Kerr modes with hopping on an infinite chain of period two

The a are boson annihilation operators, with no limit on the numbers n = a†a. H is the sum of h over all shifts of the site numbers by multiples of 2. Enclose the ground-state energy per cell, e₀, for
  (a) h = 4a₁†a₁ + 4a₂†a₂ + 3a₁†²a₁² + a₂†²a₂² − (12a₁ + 12a₂ + 2a₂†a₁ + 2a₃†a₂ + h.c.)
  (b) h = a₁†a₁ − 4a₂†a₂ + 3a₁†²a₁² + 3a₂†²a₂² − (12a₁ + 8a₂ + 4a₂†a₁ + 6a₃†a₂ + h.c.)
  (c) h = 2a₁†a₁ + 4a₂†a₂ + 2a₁†²a₁² + a₂†²a₂² − (12a₁ + 12a₂ + 6a₂†a₁ + 6a₃†a₂ + h.c.)
  (d) h = −8a₁†a₁ − 8a₂†a₂ + 3a₁†²a₁² + 2a₂†²a₂² − (6a₂ + 2a₂†a₁ + 4a₃†a₂ + h.c.)

Bounds are rounded outwards (lower ones down, upper ones up). Percentages come from the rounded numbers as printed.

(a) With |A|² = A†A, put each term that changes the n's into a square:
  (1/6)|4a₁ − 3a₂|² = (8/3)a₁†a₁ + (3/2)a₂†a₂ − (2a₂†a₁ + h.c.)
  (1/6)|3a₂ − 4a₃|² = (3/2)a₂†a₂ + (8/3)a₃†a₃ − (2a₃†a₂ + h.c.)
  2|−3 + 2a₁|² = 18 + 8a₁†a₁ − (12a₁ + h.c.)
  (3/7)|−7 + 4a₂|² = 21 + (48/7)a₂†a₂ − (12a₂ + h.c.)
Since a†²a² = n(n − 1), what is left, up to shifts, is −39 and a function of each whole number n:
  3n₁(n₁ − 1) − (28/3)n₁ ≥ −38/3, at n₁ = 2
  n₂(n₂ − 1) − (41/7)n₂ ≥ −81/7, at n₂ = 3
The squares are nonnegative, so adding all this gives e₀ ≥ −1328/21 ≥ −63.2381.

For an upper bound, take coherent states with α = (1.4, 1.8) in every cell, which replace each a and a† by its α. Then ⟨h⟩ = 4·1.96 + 4·3.24 + 3·3.8416 + 10.4976 − 24·1.4 − 24·1.8 − 4·2.52 − 4·2.52 = −54.1376.

Hence −63.2381 ≤ e₀ ≤ −54.1376, a gap of 17% of the trial energy's depth below the vacuum (at 0).

(b) Take
  4|a₁ − a₂|² = 4a₁†a₁ + 4a₂†a₂ − (4a₂†a₁ + h.c.)
  6|a₂ − a₃|² = 6a₂†a₂ + 6a₃†a₃ − (6a₃†a₂ + h.c.)
  (4/5)|−5 + 3a₁|² = 20 + (36/5)a₁†a₁ − (12a₁ + h.c.)
  4|−2 + a₂|² = 16 + 4a₂†a₂ − (8a₂ + h.c.)
What is left, up to shifts, is −36 and
  3n₁(n₁ − 1) − (81/5)n₁ ≥ −153/5, at n₁ = 3
  3n₂(n₂ − 1) − 18n₂ ≥ −36, at n₂ = 3
So e₀ ≥ −513/5 = −102.6.

For an upper bound, take coherent states with α = (1.6, 1.8) in every cell. Then ⟨h⟩ = 2.56 − 4·3.24 + 3·6.5536 + 3·10.4976 − 24·1.6 − 16·1.8 − 8·2.88 − 12·2.88 = −84.0464.

Hence −102.6 ≤ e₀ ≤ −84.0464, a gap of 22% of the trial energy's depth below the vacuum (at 0).

(c) Take
  (3/10)|5a₁ − 4a₂|² = (15/2)a₁†a₁ + (24/5)a₂†a₂ − (6a₂†a₁ + h.c.)
  6|a₂ − a₃|² = 6a₂†a₂ + 6a₃†a₃ − (6a₃†a₂ + h.c.)
  6|−2 + a₁|² = 24 + 6a₁†a₁ − (12a₁ + h.c.)
  (6/5)|−5 + 2a₂|² = 30 + (24/5)a₂†a₂ − (12a₂ + h.c.)
What is left, up to shifts, is −54 and
  2n₁(n₁ − 1) − (35/2)n₁ ≥ −95/2, at n₁ = 5
  n₂(n₂ − 1) − (58/5)n₂ ≥ −198/5, at n₂ = 6
So e₀ ≥ −1411/10 = −141.1.

For an upper bound, take coherent states with α = (2, 2.5) in every cell. Then ⟨h⟩ = 2·4 + 4·6.25 + 2·16 + 39.0625 − 24·2 − 24·2.5 − 12·5 − 12·5 = −123.9375.

Hence −141.1 ≤ e₀ ≤ −123.9375, a gap of 14% of the trial energy's depth below the vacuum (at 0).

(d) Take
  (1/6)|4a₁ − 3a₂|² = (8/3)a₁†a₁ + (3/2)a₂†a₂ − (2a₂†a₁ + h.c.)
  (1/5)|4a₂ − 5a₃|² = (16/5)a₂†a₂ + 5a₃†a₃ − (4a₃†a₂ + h.c.)
  3|−2 + a₂|² = 12 + 3a₂†a₂ − (6a₂ + h.c.)
What is left, up to shifts, is −12 and
  3n₁(n₁ − 1) − (47/3)n₁ ≥ −29, at n₁ = 3
  2n₂(n₂ − 1) − (157/10)n₂ ≥ −194/5, at n₂ = 4
So e₀ ≥ −399/5 = −79.8.

For an upper bound, take coherent states with α = (1.5, 2) in every cell. Then ⟨h⟩ = −8·2.25 − 8·4 + 3·5.0625 + 2·16 − 12·2 − 4·3 − 8·3 = −62.8125.

Hence −79.8 ≤ e₀ ≤ −62.8125, a gap of 27% of the trial energy's depth below the vacuum (at 0).